Free energy of the spin-½ XY ferromagnet in a field on the PtS net at T = 3

The infinite PtS net has sites A, B, C and D in each cell (x,y,z). The bonds are A–B, A–B(−1,0,0), A–D(0,0,−1), A–D(−1,0,−1), B–C, B–C(0,−1,0), C–D, C–D(0,1,0) and their translates, where a bare letter means cell 0. Each site has Pauli matrices X, Y, Z, and H is the sum of −XᵢXⱼ − YᵢYⱼ over bonds and −3 Zᵢ over sites. Bound f = −T ln tr e^(−H/T) per site.

Bounds are rounded outwards (lower ones down, upper ones up). Gaps and their scale Δ come from the printed numbers, and Δ is rounded up.

Cover the lattice with copies of a tile of N sites. The product of their Gibbs states gives Nf ≤ −T ln tr e^(−H_tile/T) + ⟨cut bonds⟩ (Gibbs–Bogoliubov). For a lower bound, put bonds related by H's symmetries in one class, and divide each coupling in the tile by the share of its class that the tiles keep. H is then the mean of that tiling's symmetric images, and as f is concave in H, Nf is at least the scaled tile's free energy.

The tile 1 = A, 2 = B, 3 = C, 4 = D has these levels, with Sᶻ = ΣZᵢ/2.
Sᶻ = 0: on ↑↑↓↓, ↑↓↑↓, ↑↓↓↑, ↓↑↑↓, ↓↑↓↑, ↓↓↑↑, [0, −2, 0, 0, 0, 0; −2, 0, −2, −2, 0, 0; 0, −2, 0, 0, −2, 0; 0, −2, 0, 0, −2, 0; 0, 0, −2, −2, 0, −2; 0, 0, 0, 0, −2, 0] gives −2√5, −2, 0 (×2), 2, 2√5
Sᶻ = ±1: on ↑↑↑↓, ↑↑↓↑, ↑↓↑↑, ↓↑↑↑, [0, −2, 0, 0; −2, 0, −2, 0; 0, −2, 0, −2; 0, 0, −2, 0] gives −1 − √5, 1 − √5, −1 + √5, 1 + √5
Sᶻ = ±2: 0
These are without the field, which adds −6 Sᶻ.
The trace is e^(4) + e^(3.08) + e^(2.41) + e^(1.59) + e^(1.49) + … ≈ 104.77, and the cut bonds average zero, so f ≤ −3.4888. Scaling 1–2, 2–3, 3–4 by 8/3 makes the trace e^(4.877) + e^(4) + e^(3.98) + e^(3.10) + e^(16/9) + … ≈ 275.06, so f ≥ −4.2128.

These are the bounds from the most compact tiles found, with times that leave out that search.
N | bonds kept | f ≥ | f ≤ | time
4 | 3 of 8 | −4.2128 | −3.4888 | 0.02 s
8 | 9 of 16 | −3.9733 | −3.5509 | 0.04 s
12 | 14 of 24 | −3.9486 | −3.5577 | 3 s

Now order the sites by z, then y, then x, then letter. Give each a shield, a few earlier sites, and let h be its bonds to earlier sites plus its field. By strong subadditivity, f is at least the mean over sites of ⟨h⟩ − T[S(site and shield) − S(shield)]. Each term alone is at least −T ln λmax(R), where R is e^(−h/T) traced over the site.
A has the earlier neighbours B(−1,0,0), D(0,0,−1), D(−1,0,−1), and R has eigenvalues 3.273 (×2), 3.440 (×2), 3.693, 4.217, 5.059, 5.248. Its shield then grows by C(0,−1,0).
B has the earlier neighbours A, C(0,−1,0), and R has eigenvalues 3.086, 3.475, 3.817, 4.206. Its shield then grows by D(1,0,−1), D(0,0,−1).
C has the earlier neighbour B, and R has eigenvalues 3.273, 3.440. Its shield then grows by C(0,−1,0), D(0,1,−1), D(−1,0,0).
D has the earlier neighbours C, C(0,−1,0), and R has eigenvalues 3.086, 3.475, 3.817, 4.206. Its shield then grows by D(−1,0,0), C(1,−1,0).
So −(3/4) ln(5.248 × 4.206 × 3.440 × 4.206) gives f ≥ −4.33. The Markov entropy decomposition instead minimizes that mean over density matrices that agree wherever their images under H's symmetries overlap, with shields grown to k sites. Its gap to the best tiling's f ≤ −3.5577 is given relative to Δ = 1.67, the most that the best lower bound lets f lie below −T ln 2.
k | unknown averages | f ≥ | gap/Δ | time
1 | 44 | −3.8793 | 19% | 0.3 s
2 | 44 | −3.8400 | 17% | 0.3 s
3 | 117 | −3.7999 | 15% | 0.6 s
4 | 493 | −3.7405 | 11% | 2 s

These are some uncertified averages in the density matrices that attain those bounds.
average | k = 1 | k = 2 | k = 4
⟨XX⟩ on A, B | 0.277 | 0.261 | 0.214
⟨Z⟩ on A | 0.567 | 0.586 | 0.608
⟨Z⟩ on B | 0.567 | 0.571 | 0.610
⟨XX⟩ on B(−1,0,0), D(0,0,−1) | 0.367 | 0.364 | 0.170
⟨XX⟩ on B(−1,0,0), D(−1,0,−1) | 0.367 | 0.364 | 0.125
⟨XX⟩ on D(0,0,−1), D(−1,0,−1) | 0.367 | 0.364 | 0.104
⟨XX⟩ on A, C(0,−1,0) | 0.380 | 0.365 | 0.162
⟨XX⟩ on C, C(0,−1,0) | 0.380 | 0.169 | 0.126

With translations as the only lattice symmetry, k = 3 gives −3.8098. For comparison, the high-temperature series −T ln 2 − (13/2)T⁻¹ + (313/12)T⁻³ is no bound. It is set beside the bounds on f here.
T | k = 3 ≥ | tiles ≤ | series
12 | −8.877 | −8.780 | −8.844
6 | −5.203 | −5.033 | −5.121
3 | −3.800 | −3.557 | −3.280
3/2 | −3.408 | −3.125 | 2.355
3/4 | −3.336 | −3.025 | 52.641